Lehmann's bounds on four ¹Σ⁺ levels of Be₂Li⁹⁺ (line, R = 0.8 bohr)

Two electrons move in the continuum around fixed nuclei: Be(1), Be(2) and Li lie on a line in that order, with spacing R, where R = 0.8. In atomic units Ĥ = h₁ + h₂ + 1/r₁₂, with h = −∇²/2 − 4/r_Be(1) − 4/r_Be(2) − 3/r_Li. Energies omit the nuclear repulsion, 12/0.8 + 16/0.8 + 12/1.6 = 42.5. The point group is C∞v, of whose rotations about the z axis only multiples of 45° are used to sort the states. In the sector ¹Σ⁺ (totally symmetric), the levels are E₀ ≤ E₁ ≤ …, with each multiplet counted once. Enclose the lowest few together.

Energy bounds are rounded outwards (lower ones and ρ down, upper ones up), and certified gaps are rounded up. Heights above E₀ and their percentages come from the printed bounds.

The states of h below −2.78 are counted by the eigenvalues above 1 of its Birman–Schwinger kernel. Expanding that in 1950 Sturmians, with a bound on the rest, shows that eigenvalue number 32 is at most 0.972, so there are only 31: 11×σ + 6×π + 3×δ + φ. Gaussian orbitals |i⟩ approximate those, and 3×π + 4×σ + δ more allow for correlation. Bounds on their residuals prove h ≥ Σ eᵢ|i⟩⟨i| − 2.78(1 − P), where P projects on all 43. These are the main ones used below, with their radius about the centre of charge, their mean inverse distance from each kind of centre (which shows where they sit) and their e:

orbital | √⟨r²⟩ | ⟨1/r_Be(1)⟩ | ⟨1/r_Be(2)⟩ | ⟨1/r_Li⟩ | e
1σ | 0.494 | 1.81 | 3.53 | 1.16 | −17.158
2σ | 0.765 | 3.38 | 1.84 | 1.05 | −14.099
3σ | 0.928 | 1.00 | 1.69 | 3.00 | −10.958
4σ | 1.2 | 1.05 | 1.20 | 0.82 | −6.864
5σ | 1.4 | 1.24 | 1.06 | 0.78 | −5.980

Without repulsion a configuration has its bare energy, the sum of its e. A state with an electron outside P is only known to lie above −17.158 − 2.78 = −19.938, a ceiling on every bound from these orbitals. Bazley's projection restores part of the repulsion: by Cauchy–Schwarz, 1/r₁₂ is at least the operator that is (Q r₁₂ Q)⁻¹ on a set Q of configurations and 0 elsewhere, so that replacement lowers every level.

Alone in Q, a configuration is lifted by 1/⟨r₁₂⟩, which is less than its true ⟨1/r₁₂⟩, while the others stay at their bare energies. The lowest few are:

sector | configuration | bare | ⟨r₁₂⟩ | bare + 1/⟨r₁₂⟩ | ⟨1/r₁₂⟩
¹Σ⁺ | (1σ)² | −17.158 − 17.158 = −34.316 | 0.6197 | −32.70 | 2.21
¹Σ⁺ | 1σ 2σ | −17.158 − 14.099 = −31.257 | 0.6461 | −29.71 | 2.13
¹Σ⁺ | (2σ)² | −14.099 − 14.099 = −28.198 | 0.7948 | −26.94 | 1.98
¹Σ⁺ | 1σ 3σ | −17.158 − 10.958 = −28.116 | 0.9757 | −27.09 | 1.50
¹Σ⁺ | 2σ 3σ | −14.099 − 10.958 = −25.057 | 1.141 | −24.18 | 1.35
¹Σ⁺ | 1σ 4σ | −17.158 − 6.864 = −24.022 | 1.171 | −23.17 | 1.11
¹Σ⁺ | 1σ 5σ | −17.158 − 5.980 = −23.138 | 1.327 | −22.38 | 1.11

That projection supplies a ρ ≤ Eₙ. Take the lowest n Ritz functions ψ of K correlated Gaussians, with upper bounds λ and residuals r = (Ĥ − λ)ψ. If their matrix of (Ĥ − x)(Ĥ − ρ) has k negative eigenvalues, then at least k levels lie between x and ρ, so Eₙ₋ₖ > x. That is Lehmann's bound. Even with half its kinetic energy, h is certified to stay above −27. So with T the electrons' kinetic energy and any s > 0, Ĥ + c ≥ (T + s)/2 for c = 54 + s/2. Dividing the product by Ĥ + c gives a weighted bound, in which (ρ + c)μ takes the place of ‖r‖² when x is near λ, for a certified μ ≥ 2⟨r|(T + s)⁻¹|r⟩. For comparison, "one by one" estimates the gap from applying that to single functions from the top down, each taking as its ρ the better of the result for the level above and Bazley's bound on it.

¹Σ⁺ has 15·16/2 (σ⊗σ) + 9·10/2 (π⊗π) + 4·5/2 (δ⊗δ) + 1·2/2 (φ⊗φ) = 176 configurations. With Q made from the lowest orbitals:

orbitals | size of Q | E₀ ≥ | E₁ ≥ | E₂ ≥ | E₃ ≥ | E₄ ≥
1 | 1 | −32.703 | −31.257 | −28.198 | −28.116 | −25.057
2 | 3 | −32.628 | −29.645 | −28.116 | −26.801 | −25.057
3 | 6 | −32.568 | −29.619 | −27.037 | −26.575 | −24.022
5 | 7 | −32.555 | −29.619 | −27.037 | −26.573 | −24.022
8 | 13 | −32.532 | −29.594 | −27.031 | −26.553 | −23.977
12 | 25 | −32.516 | −29.545 | −27.006 | −26.499 | −23.933
18 | 47 | −32.502 | −29.531 | −26.992 | −26.486 | −23.918
31 | 94 | −32.492 | −29.513 | −26.979 | −26.467 | −23.902
37 | 134 | −32.455 | −29.445 | −26.963 | −26.414 | −23.875
43 | 176 | −32.399 | −29.385 | −26.896 | −26.327 | −23.824

Take n = 4, ρ = −23.824, s = 10 and c = 59. In brackets is each Ritz value's gap to its weighted lower bound, with both rounded outwards:

K | λ₀ | λ₁ | λ₂ | λ₃ | seconds
8 | −31.568 (15.635) | −28.380 (13.656) | −25.502 (9.662) | −25.103 (8.932) | 0.3
16 | −32.095 (2.464) | −29.025 (4.256) | −26.351 (6.387) | −25.858 (5.142) | 0.6
32 | −32.234 (0.375) | −29.195 (0.821) | −26.704 (2.322) | −26.056 (2.744) | 1.2
64 | −32.265 (0.072) | −29.241 (0.156) | −26.786 (0.408) | −26.135 (0.489) | 2.8
128 | −32.271 (0.011) | −29.249 (0.024) | −26.799 (0.058) | −26.148 (0.070) | 8.9
256 | −32.2721 (0.0011) | −29.2512 (0.0023) | −26.8016 (0.0060) | −26.1501 (0.0075) | 33

At K = 256, the certified gaps compare with the estimates from the matrix's diagonal alone:

level | ‖r‖²/(ρ − λ) | unweighted gap | μ(ρ + c)/(ρ − λ) | weighted gap | one by one
E₀ | 5.50/8.4481 ≈ 0.65 | 0.66 | 0.000250·35.176/8.4481 ≈ 0.0010 | 0.0011 | 0.0025
E₁ | 6.33/5.4272 ≈ 1.2 | 1.2 | 0.000339·35.176/5.4272 ≈ 0.0022 | 0.0023 | 0.0045
E₂ | 6.96/2.9776 ≈ 2.3 | 2.5 | 0.000502·35.176/2.9776 ≈ 0.0059 | 0.0060 | 0.026
E₃ | 7.07/2.3261 ≈ 3.0 | 3.0 | 0.000487·35.176/2.3261 ≈ 0.0074 | 0.0075 | 0.0074

level | leading configurations (uncertified) | best enclosure | height above E₀
E₀ | (1σ)² 97% | [−32.2732, −32.2721] | —
E₁ | 1σ 2σ 95% | [−29.2535, −29.2512] | [3.0186, 3.0220] (±0.056%)
E₂ | 1σ 3σ 72%, (2σ)² 23% | [−26.8076, −26.8016] | [5.4645, 5.4716] (±0.065%)
E₃ | (2σ)² 71%, 1σ 3σ 24% | [−26.1576, −26.1501] | [6.1145, 6.1231] (±0.070%)